Glauber dynamics of the Ising antiferromagnet in a field on the square lattice

Every site of the square lattice (each site has 4 neighbours) has a spin + or −. A configuration's weight has a factor 1/2 per bond with equal spins and 3 per +. At rate 1 each site is redrawn given the rest. Bound the generator's least nonzero decay rate Δ, for all large periodic systems whose sides are multiples of 6 cells.

All bounds and ranges are rounded outwards (lower limits down, upper ones up).

Dobrushin's bound. A one-site difference between two coupled copies heals at rate 1. It spreads to a neighbour no faster than its influence, the total variation by which it changes that neighbour's law. So Δ ≥ 1 − Σ influence. Throughout, outside neighbours are treated as independent, even if shared or adjacent, which only adds cases. A site's law, as one neighbour (the partner) changes, with one row for each value of its odds:
other neighbours | odds +:− without the partner | P(+) if the partner is +, − | influence
+++ | 3:8 | 3/19, 3/7 | 36/133
++− | 3:2 | 3/7, 3/4 | 9/28
+−− | 6:1 | 3/4, 12/13 | 9/52
−−− | 24:1 | 12/13, 48/49 | 36/637
Here 1 − (4·9/28) is −2/7, so it fails.

Pairs. Minus the generator is a sum H of projectors hₓ = 1 − (conditional average over site x), which commute unless adjacent, so H² ≥ H + Σ{h,h′} over bonds. Also {h,h′} ≥ −c(h + h′), with c the two sites' maximal correlation given the rest. The largest distinct values:
their odds without each other | joint weights | c²
3:2, 3:2 | [[9,12], [12,4]] | 108²/(21·16·21·16) = 81/784
So the largest c equals the largest influence, and this gains nothing on Dobrushin.

Clusters. A semidefinite program shares the products in H² among the bonds and the connected sets of k sites, so that each set's Σb{h,h′} + Σah is ≥ 0 for every boundary. Then Δ ≥ 1 − Σa, summed over the sets that contain a site.
k | shapes | boundary cases | Δ ≥ (each a constant) | Δ ≥ (each a depends on the neighbours) | unknowns in the latter | seconds
2 | 1 | 10 | fails (≈ −0.29) | fails (≈ −0.10) | 8 | 0.01
3 | 1 | 40 | fails (≈ −0.22) | fails (≈ −0.053) | 27 | 0.06
4 | 3 | 149 | fails (≈ −0.19) | fails (≈ −0.032) | 61 | 1
5 | 4 | 663 | fails (≈ −0.10) | fails (≈ −0.015) | 153 | 31

Upper bound. Δ ≤ ⟨H²⟩/⟨H⟩ for any test function. Take Σεₓuₓ, with u = 1, −1 on +, − and ε alternating in sign. With dₓ = hₓuₓ, the ratio is 1 + 2Σ_bonds Re(ε*ε′)⟨dd′⟩/Σ_sites |ε|²⟨d²⟩. Each average lies between its extremes over all boundary conditions of a surrounding patch:
patch | ⟨d²⟩ | ⟨dd′⟩ | Δ ≤
8 sites (0.01 s) | 0.298 to 0.782 | 0.081 to 0.226 | 0.586
10 sites (0.01 s) | 0.313 to 0.745 | 0.085 to 0.209 | 0.544
14 sites (0.02 s) | 0.331 to 0.706 | 0.095 to 0.196 | 0.462
20 sites (0.5 s) | 0.395 to 0.691 | 0.1 to 0.179 | 0.422
Per cell, the last is 1 + (−4·0.1)/(0.691). So Δ ≤ 0.422, and none of these lower bounds is positive.